Closing an energy window from both sides: two Se–Cl σ bonds and three lone pairs of the molecule Cl[Se]Cl

The molecule Cl₂Se (SMILES Cl[Se]Cl, with its heavy atoms numbered from the left). It lies in the yz plane. Bond lengths in Å: Cl1–Se, Se–Cl3 2.14. We keep 10 electrons in 9 localized RHF/def2-SVP orbitals, and freeze the other 58. Filled in the mean field: 1 = σ(Cl1–Se), 2 = σ(Se–Cl3), 3 = p(Cl1), 4 = p(Cl3), 5 = px(Cl3). Empty: 6 = σ*(Cl1–Se), 7 = σ*(Se–Cl3), 8 = outer d(Cl3), 9 = outer d′(Cl3). Outer orbitals lie beyond the valence shells.

H = Σ h_pq E_pq + ½ Σ (pq|rs)(E_pq E_rs − δ_qr E_ps), where E_pq = a_p†a_q + b_p†b_q, and a and b annihilate up and down electrons. Our bounds are for this finite model, defined by these rounded integrals, with h_pq = h_qp, (pq|rs) = (qp|rs) = (rs|pq) and all others zero. Repulsion integrals under 10 were replaced by their mean field. All energies are in millihartree.
h11 = −3430, h22 = −3856, h33 = −2897, h44 = −3478, h55 = −3454, h66 = −2719, h77 = −2980, h88 = −2544, h99 = −2545, h12 = −45, h13 = −79, h14 = 37, h16 = −25, h17 = −70, h23 = −11, h24 = 56, h26 = 50, h27 = 271, h29 = −1, h34 = 18, h37 = −58, h46 = 56, h49 = −45, h58 = −23, h67 = 46, h69 = 12, h79 = −2
(11|11) = 547, (11|22) = 269, (11|33) = 422, (11|44) = 201, (11|55) = 193, (11|66) = 422, (11|77) = 285, (11|88) = 194, (11|99) = 195, (22|22) = 547, (22|33) = 201, (22|44) = 422, (22|55) = 421, (22|66) = 285, (22|77) = 422, (22|88) = 434, (22|99) = 433, (33|33) = 520, (33|44) = 171, (33|55) = 163, (33|66) = 343, (33|77) = 213, (33|88) = 165, (33|99) = 167, (44|44) = 520, (44|55) = 468, (44|66) = 213, (44|77) = 343, (44|88) = 536, (44|99) = 534, (55|55) = 533, (55|66) = 205, (55|77) = 343, (55|88) = 544, (55|99) = 543, (66|66) = 386, (66|77) = 298, (66|88) = 208, (66|99) = 209, (77|77) = 386, (77|88) = 353, (77|99) = 353, (88|88) = 618, (88|99) = 579, (99|99) = 614
(13|13) = 31, (16|16) = 101, (24|24) = 31, (25|25) = 29, (27|27) = 101, (28|28) = 12, (29|29) = 12, (36|36) = 15, (37|37) = 10, (45|45) = 29, (46|46) = 10, (47|47) = 15, (48|48) = 89, (49|49) = 88, (57|57) = 15, (58|58) = 91, (59|59) = 92, (67|67) = 16, (89|89) = 19
(11|16) = 46, (11|23) = 13, (11|24) = −14, (11|26) = −15, (11|27) = 54, (11|37) = −11, (11|46) = 26, (11|49) = 10, (11|67) = −10, (22|13) = 14, (22|14) = −13, (22|16) = −54, (22|17) = 15, (22|27) = −46, (22|37) = 26, (22|46) = −11, (22|67) = −10, (33|14) = 12, (33|16) = 103, (33|24) = −13, (33|26) = −10, (33|27) = 25, (33|37) = −42, (33|46) = 20, (33|49) = 13, (33|58) = 11, (44|13) = 13, (44|16) = −25, (44|17) = 10, (44|23) = −12, (44|27) = −103, (44|29) = −11, (44|37) = 20, (44|46) = −42, (55|13) = 11, (55|16) = −26, (55|17) = 10, (55|23) = −13, (55|27) = −106, (55|29) = 11, (55|37) = 21, (55|46) = −36, (66|27) = 55, (66|46) = 21, (77|16) = −55, (77|37) = 21, (88|13) = 12, (88|16) = −25, (88|17) = 11, (88|23) = −14, (88|27) = −117, (88|37) = 22, (88|46) = −46, (99|13) = 12, (99|16) = −25, (99|17) = 11, (99|23) = −14, (99|27) = −117, (99|37) = 22, (99|46) = −46
(13|36) = 17, (14|16) = 12, (16|27) = −20, (16|37) = −23, (17|67) = −10, (23|27) = 12, (24|47) = −17, (24|49) = −27, (24|58) = −27, (25|48) = −26, (25|57) = −18, (25|59) = 26, (26|67) = 10, (27|46) = 23, (28|45) = −11, (29|79) = −10, (47|49) = 15, (47|58) = 15, (48|57) = 15, (48|59) = −50, (48|68) = −14, (49|58) = 50, (49|69) = −13, (57|59) = −15

We want a narrow window on the energy E of the lowest singlet. Is the lower bound or the trial state more at fault? The variational 2-RDM (two-electron reduced density matrix) lower bound, or bootstrap, is a semidefinite program. Its unknowns are the one- and two-body moments (expectation values), and it minimizes ⟨H⟩ under conditions that the true state meets. The moments that it finds, the minimizer, need not be those of any state. They can be taken real, and averaged over spin rotations and the changes of orbitals' signs that leave H unchanged. We start with the sum rules ⟨N⟩ = 10, ⟨E_pq N⟩ = 10⟨E_pq⟩ and ⟨S²⟩ = 0, and with ⟨O†O⟩ ≥ 0 for every O that removes two electrons (the P condition), adds two (Q) or moves one (G). At each step we try further conditions, going on to larger ones, up to a limit, if none gains much. We shortlist them by their results, and from that list keep the cheapest that gains at least half as much as the best. We then try some larger trial states, and take the smallest that would gain more than that condition did. As if full CI were out of reach, we allow at most 4498 coefficients.

For orbital 1, say, n1 = E11, m1 = 2 − n1, S1 is its spin, and z1, s1 and d1 project on zero, single and double occupation. A configuration lists the number of electrons in each orbital. The upper bound comes from a cheap configuration-interaction (CI) trial state, here CI in the configurations 222220000, 222110011, 202220200, 022222000, 222200002, 222200020, 222020020, 222020002 and 212121100, at −20123.046. Its main configurations, with their weights rounded down, are 222220000 97.4%, 022222000 0.73%, 202220200 0.71%, 222110011 0.42%, 222200002 0.14%, 222200020 0.14%. We start from the minimizer's likeliest configuration, and add others, now and later, in order of their gains in perturbation theory. Numbers are computed in floating point unless they are called proved. Proved bounds are rounded outwards. Unproved energies and gains can be off by 1 in their last digit, as we round them so that they add up. Working uses the printed numbers, an expectation value given without working uses the unrounded moments, and a 0 may be a small number rounded.

Step 1. P, Q and G give −20133.425, which leaves a gap of 10.379. We show a few of the moments, rounded, in units of 10⁻⁴. We mostly pick ones that differ a lot from the trial state's, or that a test below depends on.
moment | meaning | trial state | minimizer
n7 | electrons in σ*(Se–Cl3) | 157 | 273
z2 | σ(Se–Cl3) empty | 71 | 83
m1n7 | holes in σ(Cl1–Se) times electrons in σ*(Se–Cl3) | 0 | 172
m4n8 | holes in p(Cl3) times electrons in outer d(Cl3) | 95 | 144
m5n9 | holes in px(Cl3) times electrons in outer d′(Cl3) | 100 | 141
S2·S7 | spin correlation of σ(Se–Cl3) and σ*(Se–Cl3) | −10 | −37
E61E73 | electrons from σ(Cl1–Se) to σ*(Cl1–Se) and from p(Cl1) to σ*(Se–Cl3) | 0 | 813
Against the trial state, the minimizer changes the terms of H that move no electrons by +12.64. Among the others, it saves most on moving two electrons from σ(Cl1–Se) and p(Cl1) to σ*(Cl1–Se) and σ*(Se–Cl3) (−3.74), then two electrons from σ(Se–Cl3) and p(Cl3) to σ*(Cl1–Se) and σ*(Se–Cl3) (−2.79), then two electrons from σ(Cl1–Se) and σ(Se–Cl3) to σ*(Cl1–Se) and σ*(Se–Cl3) (−1.97).
With K = n6 + n7 + n8 + n9 electrons excited, ⟨K(K − 1)⟩/⟨K⟩ would be 1 for double excitations alone. It is 1.00 in the trial state and 2.48 in the minimizer, whose excitations come in larger bunches.

Erdahl's T1 condition is ⟨O†O + OO†⟩ ≥ 0 for any sum O of products of three annihilators. The three-body terms cancel. T2 is like T1, but for products of a creator followed by two annihilators. The negative eigenvalues of the whole T1 matrix, over spin orbitals, add up to −1799 in those units, with most weight on products of the orbitals 167 (9%), 267 (6%), 467 (4%) and 248 (4%). Those of T2 add up to −9023, led by 1†46 (2%), 2†16 (2%), 1†26 (2%) and 5†46 (2%).

To find the numbered tests, we scan thousands of simple inequalities at the minimizer, and pick a few that it breaks, favouring short ones with a large estimated gain.

(1) An odd number of electrons in p(Cl3), px(Cl3), outer d(Cl3) and outer d′(Cl3) leaves a net spin. With Y = m4 + m5 − n8 − n9 − 1 and T = S4 + S5 + S8 + S9, Y + 2Tz is odd, so its square is at least 1, and averaging over rotations gives 3Y² + 4T² ≥ 3.
⟨Y²⟩ = ⟨1 − m4 − m5 + 3 n8 + 3 n9 + 2 z4 + 2 z5 + 2 d8 + 2 d9 + 2 m4m5 − 2 m4n8 − 2 m4n9 − 2 m5n8 − 2 m5n9 + 2 n8n9⟩ = 10000 − 144 − 141 + 3(117) + 3(116) + 2(44) + 2(46) + 2(35) + 2(35) + 2(99) − 2(144) − 2(130) − 2(131) − 2(141) + 2(49) = 9938
⟨T²⟩ = ⟨¾ s4 + ¾ s5 + ¾ s8 + ¾ s9 + 2 S4·S5 + 2 S4·S8 + 2 S4·S9 + 2 S5·S8 + 2 S5·S9 + 2 S8·S9⟩ = ¾(56) + ¾(49) + ¾(46) + ¾(47) + 2(14) + 2(−19) + 2(−28) + 2(−29) + 2(−20) + 2(12) = 8.5
⟨3Y² + 4T² − 3⟩ = 3(9938) + 4(8.5) − 30000 = −152, which is impossible. The trial state gives 0.

(2) W = 8 S2·S7 + 3 S2·S6 vanishes unless σ(Se–Cl3) has an unpaired electron. If only orbital 7 has one too, W ≥ −6, and if only 6 has, W ≥ −9/4. If both have, W is 11/4 in the quartet and −25/4 or ¾ in the doublets. So W ≥ −(25/4) s2.
⟨(25/4) s2 + 8 S2·S7 + 3 S2·S6⟩ = (25/4)(47) + 8(−37) + 3(−11) ≈ −35, which is impossible. The trial state gives 2.5.

Braces limit O to some orbitals. Three sets in braces give the orbitals for each of O's three factors. We can ask that a few orbitals have a positive reduced density matrix, with only the electron numbers and spins that the other orbitals can complete. Its higher moments are new unknowns, shared with any other condition on those orbitals.
A condition's cost is its number of Lagrange multipliers: one for an equation or inequality, and r(r + 1)/2 for each spin block with r rows, which makes 10044 for P, Q and G. Its least eigenvalue is that of its matrix at the current minimizer, in the moments' units, with a row for each distinct product of operators. Its gain is the rise in the bound when we add it and solve again. A density matrix has a row for each allowed state. Higher moments are chosen to make the least eigenvalue as large as possible, even where kept conditions share them.
To search for good orbitals for a type of condition, we estimate the gains of many choices, solve with up to three of the most promising, and list the best. Other candidates may just take the orbitals of a numbered test. In all we solve with 10 conditions, and list 7.
condition | cost | least eigenvalue | gain
(1) alone | 1 | – | 0.190
(2) alone | 1 | – | 0.013
density matrices of {1,4,6}, {2,6,7} and {4,5,6} | 315 | −1.9 | 0.275
T1 on {4,5,7,8,9} | 875 | −13 | 0.676
density matrix of {1,2,4,6} | 945 | −1.4 | 0.429
density matrix of {4,5,8,9} | 945 | −0.16 | 1.074
T2 on {2,4,6,7}†{1,2}{1,4,6} | 1200 | −25 | 0.295
We keep T1 on {4,5,7,8,9}, and the gap falls to 9.703.

We can also lower the upper bound. The trial state has 11 coefficients, one for each spin-adapted configuration, and we try some with more.
trial state | coefficients | fall in energy
the same CI with 121221100 and 112221100 added | 15 | 2.205
CI with a fixed number of electrons in each group of orbitals (2 in {1,6}, 2 in {2,7}, 2 in {3}, 2 in {4,8}, 2 in {5,9}) | 150 | −5.821
CISDT (up to three electrons moved from 222220000) | 1071 | 4.730
CI with at most two singly occupied orbitals | 1386 | −9.500
We move to the same CI with 121221100 and 112221100 added, at −20125.251, and the gap falls to 7.498.

Step 2.
moment | meaning | trial state | minimizer
m1m2 | holes in σ(Cl1–Se) times holes in σ(Se–Cl3) | 5 | 176
m1n7 | holes in σ(Cl1–Se) times electrons in σ*(Se–Cl3) | 18 | 165
m4n6 | holes in p(Cl3) times electrons in σ*(Cl1–Se) | 13 | 190
n6n8 | electrons in σ*(Cl1–Se) times electrons in outer d(Cl3) | 0 | 110
E72E64 | electrons from σ(Se–Cl3) to σ*(Se–Cl3) and from p(Cl3) to σ*(Cl1–Se) | −707 | −1283
⟨K(K − 1)⟩/⟨K⟩ is 2.52, against 1.00 in the trial state.

The negative eigenvalues of T1 add up to −1798, led by 167 (9%), 267 (7%), 249 (5%) and 467 (5%). Those of T2 add up to −9124, led by 1†46 (2%), 2†16 (2%), 5†46 (2%) and 1†26 (2%).

(3) An odd number of electrons in σ(Cl1–Se), p(Cl1), σ*(Cl1–Se) and σ*(Se–Cl3) leaves a net spin. With Y = m1 + m3 − n6 − n7 + 1 and T = S1 + S3 + S6 + S7, Y + 2Tz is odd, so 3Y² + 4T² ≥ 3.
⟨Y²⟩ = ⟨1 + 3 m1 + 3 m3 − n6 − n7 + 2 z1 + 2 z3 + 2 d6 + 2 d7 + 2 m1m3 − 2 m1n6 − 2 m1n7 − 2 m3n6 − 2 m3n7 + 2 n6n7⟩ = 10000 + 3(197) + 3(46) − 237 − 281 + 2(84) + 2(6) + 2(100) + 2(96) + 2(21) − 2(370) − 2(165) − 2(53) − 2(63) + 2(131) = 9785
⟨T²⟩ = ⟨¾ s1 + ¾ s3 + ¾ s6 + ¾ s7 + 2 S1·S3 + 2 S1·S6 + 2 S1·S7 + 2 S3·S6 + 2 S3·S7 + 2 S6·S7⟩ = ¾(30) + ¾(33) + ¾(36) + ¾(90) + 2(1) + 2(−17) + 2(−18) + 2(−2) + 2(−19) + 2(11) ≈ 54
⟨3Y² + 4T² − 3⟩ = 3(9785) + 4(54) − 30000 = −429, which is impossible. The trial state gives 80. Mixing in 429/509 ≈ 84% of the trial state would repair it, so alone it can close at most that much of the gap.

(4) This tests the amplitude for moving two electrons from σ(Se–Cl3) and σ*(Cl1–Se) to p(Cl3) and σ*(Se–Cl3) with the T2 operators u = E68a5, v = E64a9 and w = E72a9, writing (u,v) for ⟨u†v + vu†⟩.
(u,u) = ⟨n8 + ½ m5n6 − ½ m5n8 − ½ n6n8 − 2 S6·S8⟩ = 113 + ½(50) − ½(128) − ½(110) − 2(13) = −7, which is already impossible
(v,v) = ⟨n9 + ½ m4n6 − ½ m4n9 − ½ n6n9 − 2 S4·S6⟩ = 112 + ½(190) − ½(128) − ½(134) − 2(−21) = 118
(w,w) = ⟨n9 + ½ m2n7 − ½ m2n9 − ½ n7n9 − 2 S2·S7⟩ = 112 + ½(384) − ½(106) − ½(125) − 2(−35) = 258.5
(u,v) = ⟨½ E95E48⟩ = ½(−97) = −48.5
(u,w) = 0
(v,w) = ⟨E72E46⟩ = 153
For O = 3u + 2v − w, (O,O) = 9(−7) + 4(118) + 258.5 + 12(−48.5) − 6(0) − 4(153) = −526.5, which is impossible. The trial state gives 261. So alone it can close at most 526.5/787.5 ≈ 67% of the gap.

T2′ extends T2 by letting each of its two squares add its own single annihilators, on any of the same orbitals, to O. Doublet or quartet limits O to that spin.
We solve with 11 conditions, and list 9.
condition | cost | least eigenvalue | gain
(4) alone | 1 | – | 0.040
(3) alone | 1 | – | 0.153
(4) with any coefficients | 6 | −38 | 0.063
density matrices of {1,4,6}, {2,3,7} and {4,5,6} | 315 | −2.3 | 0.344
density matrix of {1,3,6,7} | 945 | −0.53 | 0.506
density matrix of {4,5,8,9} | 945 | −0.19 | 0.742
quartet T2 on {1,2,4,6,7} | 1275 | −45 | 0.737
T2 on {2,4,6,7}†{1,6}{1,3,4,6} | 1386 | −41 | 0.312
T2′ on {2,4,6,7}†{1,6}{1,2,4} | 1695 | −43 | 0.374
We keep the density matrix of {4,5,8,9}, and the gap falls to 6.756.

trial state | coefficients | fall in energy
the same CI with 222110110 and 222020101 added | 18 | 0.794
the same CI with 222110110, 222020101, 222200101 and 222200200 added | 20 | 1.225
the same CI with 222110110, 222020101, 222200101, 222200200, 220222000, 222020200, 002222200 and 222000022 added | 24 | 1.850
CISDT (up to three electrons moved from 222220000) | 1071 | 2.525
We move to the same CI with 222110110 and 222020101 added, at −20126.045, and the gap falls to 5.962.

Step 3.
moment | meaning | trial state | minimizer
z1 | σ(Cl1–Se) empty | 70 | 83
m1m2 | holes in σ(Cl1–Se) times holes in σ(Se–Cl3) | 5 | 179
m4n6 | holes in p(Cl3) times electrons in σ*(Cl1–Se) | 13 | 180
S1·S7 | spin correlation of σ(Cl1–Se) and σ*(Se–Cl3) | 0 | −17
E72E64 | electrons from σ(Se–Cl3) to σ*(Se–Cl3) and from p(Cl3) to σ*(Cl1–Se) | −707 | −1268
Against the trial state, the minimizer changes the terms of H that move no electrons by +9.76. Among the others, it saves most on moving two electrons from σ(Se–Cl3) and p(Cl3) to σ*(Cl1–Se) and σ*(Se–Cl3) (−2.58), then a pair from σ(Cl1–Se) to σ*(Cl1–Se) (−1.60), then two electrons from p(Cl3) and px(Cl3) to outer d(Cl3) and outer d′(Cl3) (−1.56).
⟨K(K − 1)⟩/⟨K⟩ is 2.52, against 1.00 in the trial state.

The negative eigenvalues of T1 add up to −1688, led by 167 (9%), 267 (7%), 467 (5%) and 158 (5%). Those of T2 add up to −8803, led by 1†46 (2%), 2†16 (2%), 1†26 (2%) and 2†17 (2%).

(5) The spin of σ(Cl1–Se) can't pair fully with σ*(Cl1–Se) and σ*(Se–Cl3) at once. They have spin j ≤ 1, and its product with a spin ½ is at least −(j + 1)/2. So S1·(S6 + S7) ≥ −s1.
⟨s1 + S1·S6 + S1·S7⟩ = −5, which is impossible. The trial state gives 4.2. So alone it can close at most 5/9.2 ≈ 54% of the gap.

(6) This tests the amplitude for moving two electrons from σ(Se–Cl3) and p(Cl3) to σ*(Cl1–Se) and σ*(Se–Cl3) with the T2 operators u = E21a6 and v = E71a4.
(u,u) = ⟨m1 − ½ m1m2 − ½ m1n6 + ½ m2n6 − 2 S1·S2⟩ = 196 − ½(179) − ½(366) + ½(156) − 2(9) = −16.5, which is already impossible
(v,v) = ⟨2 − m1 − m4 − n7 + ½ m1m4 + ½ m1n7 + ½ m4n7 − 2 S1·S7⟩ = 20000 − 196 − 131 − 263 + ½(126) + ½(164) + ½(110) − 2(−17) = 19644
(u,v) = ⟨−½ E72E64⟩ = −½(−1268) = 634
For O = 20u − v, (O,O) = 400(−16.5) + 19644 − 40(634) = −12316, which is impossible. The trial state gives 11609. So alone it can close at most 12316/23925 ≈ 51% of the gap.

We solve with 11 conditions, and list 9.
condition | cost | least eigenvalue | gain
(5) alone | 1 | – | 0.003
(6) alone | 1 | – | 0.035
(6) with any coefficients | 3 | −37 | 0.050
(5) for every choice of orbitals | 252 | – | 0.004
quartet T2 on {1,2,4,6} | 300 | −36 | 0.224
density matrix of {1,2,4,6} | 945 | −1.5 | 0.503
quartet T2 on {1,2,4,6,7} | 1275 | −48 | 0.766
T2′ on {2,4,6,7}†{1,6}{1,2,4} | 1695 | −46 | 0.422
density matrices of {1,2,4,6} and {2,4,6,7} | 1890 | −1.5 | 0.945
We keep the density matrix of {1,2,4,6}, and the gap falls to 5.459.

trial state | coefficients | fall in energy
the same CI with 222200101, 220222000, 222200200, 222020200, 002222200, 222000022, 202110211 and 022112011 added | 28 | 1.308
CI with no singly occupied orbital (DOCI) | 126 | −13.502
multireference CISD (up to two electrons moved from 222220000, 202220200 or 022222000) | 576 | 2.361
CISDT (up to three electrons moved from 222220000) | 1071 | 1.731
We move to the same CI with 222200101, 220222000, 222200200, 222020200, 002222200, 222000022, 202110211 and 022112011 added, at −20127.353, and the gap falls to 4.151.

Step 4.
moment | meaning | trial state | minimizer
m2m3 | holes in σ(Se–Cl3) times holes in p(Cl1) | 0 | 89
m2n8 | holes in σ(Se–Cl3) times electrons in outer d(Cl3) | 1 | 111
n7n8 | electrons in σ*(Se–Cl3) times electrons in outer d(Cl3) | 4 | 123
E72² | a pair from σ(Se–Cl3) to σ*(Se–Cl3) | −1681 | −1775
E72E64 | electrons from σ(Se–Cl3) to σ*(Se–Cl3) and from p(Cl3) to σ*(Cl1–Se) | −704 | −1168
⟨K(K − 1)⟩/⟨K⟩ is 2.08, against 1.02 in the trial state.

The negative eigenvalues of T1 add up to −1155, led by 167 (9%), 367 (8%), 258 (6%) and 248 (6%). Those of T2 add up to −5963, led by 2†37 (3%), 2†36 (2%), 7†48 (2%) and 7†28 (2%).

(7) This tests the amplitude for moving a pair from σ(Se–Cl3) to σ*(Se–Cl3) with the T2 operators u = E32a2, v = E37a7 and w = E61a7.
(u,u) = ⟨½ m3 + z2 − ½ m2m3⟩ = ½(59) + 84 − ½(89) = 69
(v,v) = ⟨1 − ½ m3 − n7 + d7 + ½ m3n7⟩ = 10000 − ½(59) − 250 + 90 + ½(92) = 9856.5
(w,w) = ⟨n7 + ½ m1n6 − ½ m1n7 − ½ n6n7 − 2 S1·S6⟩ = 250 + ½(354) − ½(95) − ½(85) − 2(−22) = 381
(u,v) = ⟨½ E72²⟩ = ½(−1775) = −887.5
(u,w) = 0
(v,w) = ⟨½ E61E73⟩ = ½(978) = 489
For O = 10u + v − w, (O,O) = 100(69) + 9856.5 + 381 + 20(−887.5) − 20(0) − 2(489) = −1590.5, which is impossible. The trial state gives 781. So alone it can close at most 1590.5/2371.5 ≈ 67% of the gap.

We solve with 10 conditions, and list 7.
condition | cost | least eigenvalue | gain
(7) alone | 1 | – | 0.084
T2 on {3,6}†{2,7}{1,2,7} | 157 | −16 | 0.094
density matrices of {2,3,7}, {2,4,7}, {2,5,7} and {4,5,6} | 420 | −1.4 | 0.502
density matrix of {2,3,4,7} | 945 | −0.55 | 0.521
density matrices of {1,2,4,6} and {2,4,6,7} | 1890 | −0.40 | 0.442
T1 on {1,2,3,4,6,7} | 2695 | −31 | 0.504
T2 on {2,3,4}†{1,2,6,7}{2,3,6,7} | 2880 | −17 | 0.243
We keep the density matrices of {2,3,7}, {2,4,7}, {2,5,7} and {4,5,6}, and the gap falls to 3.649.

trial state | coefficients | fall in energy
the same CI with 212220100 and 202121200 added | 30 | 0.185
the same CI with 212220100, 202121200, 021222100 and 221220100 added | 32 | 0.341
the same CI with 212220100, 202121200, 021222100, 221220100, 122221000, 222022000, 220220200 and 222121000 added | 36 | 0.526
multireference CISD (up to two electrons moved from 222220000 or 022222000) | 405 | 0.633
We move to the same CI with 212220100, 202121200, 021222100, 221220100, 122221000, 222022000, 220220200 and 222121000 added, at −20127.879, and the gap falls to 3.123.

We stop here, at our limit of four steps.

These four additions cost 3185. Leaving out each addition in turn would lose 0.369, 0.808, 0.716 and 0.502. For comparison, with the last trial state, P, Q and G would leave 2.769 with all of T1 at a cost of 32490, or 0.986 with all of T2′ at a cost of 332028.

For the conditions that we kept, the Lagrange multipliers write H as a constant plus terms with nonnegative expectation values (a sum-of-squares certificate, too long to print). Rounding them and the trial state, checking in exact arithmetic and rounding the result outwards proves −20131.003 ≤ E ≤ −20127.879.
Evaluating the certificate in the trial state shows where the remaining gap is, rounded so as to add up: 0.278 in P, 0.384 in Q, 1.715 in G, 0.033 in T1 on {4,5,7,8,9}, 0.102 in the density matrix of {4,5,8,9}, 0.275 in the density matrix of {1,2,4,6} and 0.336 in the density matrices of {2,3,7}, {2,4,7}, {2,5,7} and {4,5,6}. Full CI, which is affordable here, gives −20128.790, so 0.911 of the gap is the trial state's own error.